Diffusion coefficient of an exclusion process with neighbour-dependent hopping

Each site of an infinite chain is empty (0) or holds a particle (1). Strings of adjacent sites change at these rates:
0100 ⇌ 0010: 4 both ways
1100 ⇌ 1010: 1 both ways
1101 ⇌ 1011: 2 both ways
In equilibrium the sites are independent, and 0, 1 have probabilities 3/4, 1/4. Particles are conserved, so there is no gap: if nothing else is conserved, hydrodynamics predicts that a wave of small wave number k relaxes at the rate Dk². Bound the Green–Kubo coefficient D.

Bounds are rounded outwards (lower ones down, upper ones up). Percentages come from the printed bounds, and the one after “at least” is rounded down.

The density is 1/4, and the particle number's variance per site is χ = 3/16. By the Varadhan–Spohn formula, Dχ is the infimum of ΣPc(d + δG)². The sum is over the forward moves, of probability P, rate c and particle displacement d, and δG is the change in any weighted count G of local patterns. G = 0 gives Dχ ≤ (27/256)(4) + (9/256) + (3/256)(2) = 123/256, so D ≤ 41/16.

Upper bounds. Let N count a pattern, with * for any site. Scaling one count optimally removes b²/A, where b = ΣPc·d·δG and A = ΣPc·δG². For G = N(1*11) − N(11*1), the flux Pc, in units of 1/65536, splits by (d, δG) as (1, −1): 945, (1, 0): 25872, (1, 1): 4077, (1, 2): 594. The best distinct gains from a pattern of up to 4 sites that contains no 0, alone or less its mirror image:
G | b | A | D ≤
N(11) | −9/256 | 9/256 | 2.375
N(1*1) | 9/256 | 441/2048 | 2.532
N(111) | −9/1024 | 9/512 | 2.540
N(1*11) | 135/4096 | 423/8192 | 2.451
N(11*1) | −135/4096 | 99/2048 | 2.443
N(1*11) − N(11*1) | 135/2048 | 0.1129 | 2.358
Together, N(1*11) − N(11*1) and N(11) have A = [[3699,432], [432,1152]]/32768 and b = (135/2048, −9/256). The weights −A⁻¹b = (−96/131, 167/131) remove b·A⁻¹b, and give D ≤ 2.066.

Lower bounds. Take other reversible rates a, of either sign, on the same moves, such that forward minus backward rates in a window equal h(window less its last site) − h(window less its first). Then ΣPa·δG = 0 for every G, and Cauchy–Schwarz gives Dχ ≥ (ΣPad)²/Σ(Pa²/c).
With each rule padded to 4 sites, take a = 1 for 0100→0010, −1 for 1101→1011, and otherwise 0. Then h = [*1*] − [*11] + [1*1] − [11*], where brackets test a pattern. So Dχ ≥ (3/32)²/(33/1024), and D ≥ 16/11.

Optimizing over all patterns, or all such rates, within a window:
sites | independent choices of a | D ≥ | D ≤ | seconds
2 | – | – | 2.375 | <0.01
3 | – | – | 2.375 | <0.01
4 | 1 | 1.454 | 2.059 | <0.01
5 | – | – | 1.970 | 0.01
6 | 1 | 1.454 | 1.898 | 0.03
7 | – | – | 1.861 | 0.2
8 | 3 | 1.529 | 1.834 | 0.6
10 | 11 | 1.582 | – | 1

So 1.582 ≤ D ≤ 1.834, a width of 14% of the upper bound. The uncorrelated estimate G = 0 is too high by at least 39%. With the same rates at other densities (a on 8 sites, G on 7):
density | bound from G = 0 | D ≥ | D ≤
1/28 | 3.757 | 3.702 | 3.708
1/10 | 3.350 | 3.110 | 3.153
1/2 | 1.750 | none | 0.6130
3/4 | 1.563 | 0.8664 | 0.9811